A renormalized lower bound for the XYZ chain in a field

Each site n ∈ ℤ has a spin ½, with Pauli matrices Xₙ, Yₙ, Zₙ, and

H = Σₙ [XₙXₙ₊₁ + 0.75 YₙYₙ₊₁ − 0.5 ZₙZₙ₊₁ − Zₙ].

Bound the ground-state energy per site, e, by consistent marginals that a matrix-product tensor compresses.

Bounds are rounded outwards (lower ones down, upper ones up). Gaps come from the printed numbers.

Take the matrix-product state with A(↑) = [[4, 0], [0, −2]] and A(↓) = [[0, 1], [−1, 0]]. On the entries 11, 12, 22 of a symmetric M, its transfer map M → ΣAMAᵀ is [[16, 0, 1], [0, −9, 0], [1, 0, 4]], with leading eigenvalue 10 + √37 ≈ 16.08. Contracting with the fixed point [[0.924, 0], [0, 0.076]] (shown rounded) on both sides gives ⟨XₙXₙ₊₁⟩ = −0.13326, ⟨YₙYₙ₊₁⟩ = 0.11292, ⟨ZₙZₙ₊₁⟩ = 0.97458 and ⟨Zₙ⟩ = 0.97956, so e ≤ −1.5154. Bond dimension χ = 16 gives e ≤ −1.515650. The best product state found has −1.500000, which puts the correlation energy at about 0.015650. Gaps to −1.515650, in brackets below, are fractions of that.

Minimizing the energy over density matrices of a window whose left and right marginals agree gives e ≥ −1.531 on 2 sites (98%), −1.5243 on 3 (55%), −1.5207 on 4 (32%), −1.5187 on 5 (19%), −1.5175 on 6 (12%), −1.5168 on 7 (7.3%) and −1.51632 on 8 (4.3%), the last in 13 s.

Beyond six sites, keep only ω = (1⊗W⊗1)ρ(1⊗W⊗1)ᵀ, of side 4χ², where W sends the inner spins to the product of their matrices: ↑↑ → [[16, 0], [0, 4]], ↑↓ → [[0, 4], [2, 0]], ↓↑ → [[0, −2], [−4, 0]], ↓↓ → [[−1, 0], [0, −1]], and so on. If R and L multiply in one more spin's matrix on the right and on the left, the next length's ω′ ⪰ 0 has tr_right ω′ = (1⊗R)ω(1⊗R)ᵀ and tr_left ω′ = (L⊗1)ω(L⊗1)ᵀ. The state is also averaged over the rotation by π about z, which the six-site ρ must respect. The true state meets all these conditions whatever the tensor, so each entry below is a lower bound on e. A column ends when it stalls, closes the gap or grows costly.

sites | side of ρ | the tensor above | a χ = 3 tensor with energy −1.515649 | a χ = 4 tensor with energy −1.515650
8 | 256 | −1.51632 (4.3%), 0.1 s | −1.51632 (4.3%), 0.3 s | −1.51632 (4.3%), 2 s
12 | 4096 | −1.51576 (0.70%), 0.2 s | −1.51576 (0.70%), 0.8 s | −1.51576 (0.70%), 12 s
16 | 65536 | −1.515668 (0.12%), 0.3 s | −1.515668 (0.12%), 2 s | −1.515668 (0.12%), 24 s
24 | 2²⁴ | −1.515652 (0.013%), 0.5 s | −1.515652 (0.013%), 4 s | −1.515652 (0.013%), 41 s

Compression leaves a gap of 0.000002 at best in this table, 335 times smaller than the 0.000670 of eight full sites. A random χ = 2 tensor gives −1.51576 (0.70%) on 12 sites. Altogether −1.515652 ≤ e ≤ −1.515650. The lower bound comes from the table's entry for 24 sites and χ = 4, and the upper from the state with χ = 16, by separate certificates that are not printed.

uncertified mean | optimum on 24 sites, χ = 4 | a trial state of large χ
XₙXₙ₊₁ | −0.1372 | −0.1372
YₙYₙ₊₁ | 0.1097 | 0.1097
ZₙZₙ₊₁ | 0.9685 | 0.9686
Zₙ | 0.9764 | 0.9765